Laser alignment of fluoroborane at 3000 GW/cm²

Treat fluoroborane (SMILES BF) as a rigid rotor with polarizabilities 2.72, 2.73 and 2.15 Å³ along its principal axes of inertia a, b and c (B3LYP/def2-TZVPPD), in a linearly polarized, nonresonant laser. With no angular momentum about the polarization, a state is a function of the polarization's direction n = (x, y, z) in that frame. In GHz, with L = −i n×∇ on the unit sphere, rounded rotational constants, a coupling of 0.3163 per Å³·GW/cm² and an isotropic shift dropped,

H = 226 L_x² + 31.9 L_y² + 28 L_z² − 541x² − 550y².

Ignoring nuclear spin, bound the ground level E, the distance δ to the lowest level that is odd under n → −n, and the alignment ⟨y²⟩. All claims are about this model, not about experiment.

Bounds, including derived ones, are rounded outwards (lower ones down, upper ones up). Percentages come from the printed numbers.

Write X = x², Y = y² and Z = z², so that X + Y + Z = 1. Since ‖(iL_x − w·yz)ψ‖² ≥ 0, L_x² ≥ w(Z − Y) − w²YZ for any real w, and cyclically for the other axes. The choices w = (−0.93, 2.5, −1.6) give

226 L_x² ≥ −210.18(Z − Y) − 195.4674YZ,
31.9 L_y² ≥ 79.75(X − Z) − 199.375ZX,
28 L_z² ≥ −44.8(Y − X) − 71.68XY,

so H ≥ U ≈ −416.45X − 384.62Y − 289.93Z − 195.47YZ − 199.38ZX − 71.68XY. A quadratic on a triangle is lowest at a corner, or at a stationary point of an edge or of the inside. The corners give −416.45, −384.62 and −289.93, and the stationary points −397.61 at (0, 0.742, 0.258), −423.11 at (0.817, 0, 0.183), −421.99 at (0.722, 0.278, 0) and −425.73 at (0.654, 0.202, 0.144). Hence E ≥ −425.8, where the potential alone gives −550.

The table shows what each square is worth, with the other w's optimized again. If the w's add to zero, U is the local energy of the exponential of a quadratic form, as in Barta's method. Slack is the distance to the best upper bound below, −411.072910, relative to the zero-point energy 139.

choice | bound | slack
all three free | −425.8 | 11%
sum zero: (−0.93, 2.5, −1.57) | −425.8 | 11%
without 226 L_x² | −502.6 | 66%
without 31.9 L_y² | −462.2 | 37%
without 28 L_z² | −445.8 | 25%

Here the third free parameter gains almost nothing over Barta's form.

From above, a constant has energy −1091/3, so E ≤ −363.6, too high by 34% of the zero-point energy. To converge, keep the spherical harmonics of one parity up to degree J (Ritz's upper bound), and among the rest replace the potential by −550. That lowers H and leaves only degree J + 2 coupled, while higher degrees lie above 28(J + 4)(J + 5) − 550.

J (even, odd) | E | odd level | δ | time
0, 1 | [−458, −363] | [−406, −374] | [−43, 84] | 10 ms
2, 3 | [−411.8, −409.1] | [−393.71, −393.27] | [15.3, 18.6] | 10 ms
4, 5 | [−411.076, −411.055] | [−393.6266, −393.6245] | [17.428, 17.452] | 10 ms
6, 7 | [−411.072968, −411.072910] | [−393.6263320, −393.6263280] | [17.4465, 17.4467] | 20 ms

This passes the three squares at J = 2. Without the laser δ would be 59.9, so it is now 0.29 of that. E is concave in the coefficient 550 of −y², with slope −⟨y²⟩. It is at least −409.631 at 544 and −412.533 at 556, and at most −411.072 midway. So (−409.631 + 411.072)/6 ≤ ⟨y²⟩ ≤ (−411.072 + 412.533)/6, and the b axis of fluoroborane has 0.2401 ≤ ⟨y²⟩ ≤ 0.2435. The last Ritz state has means (0.582, 0.242, 0.176) for (X, Y, Z), uncertified.

Gaps and ratios use the printed bounds unless stated. Intermediate decimals and uncertified values are each rounded from full precision.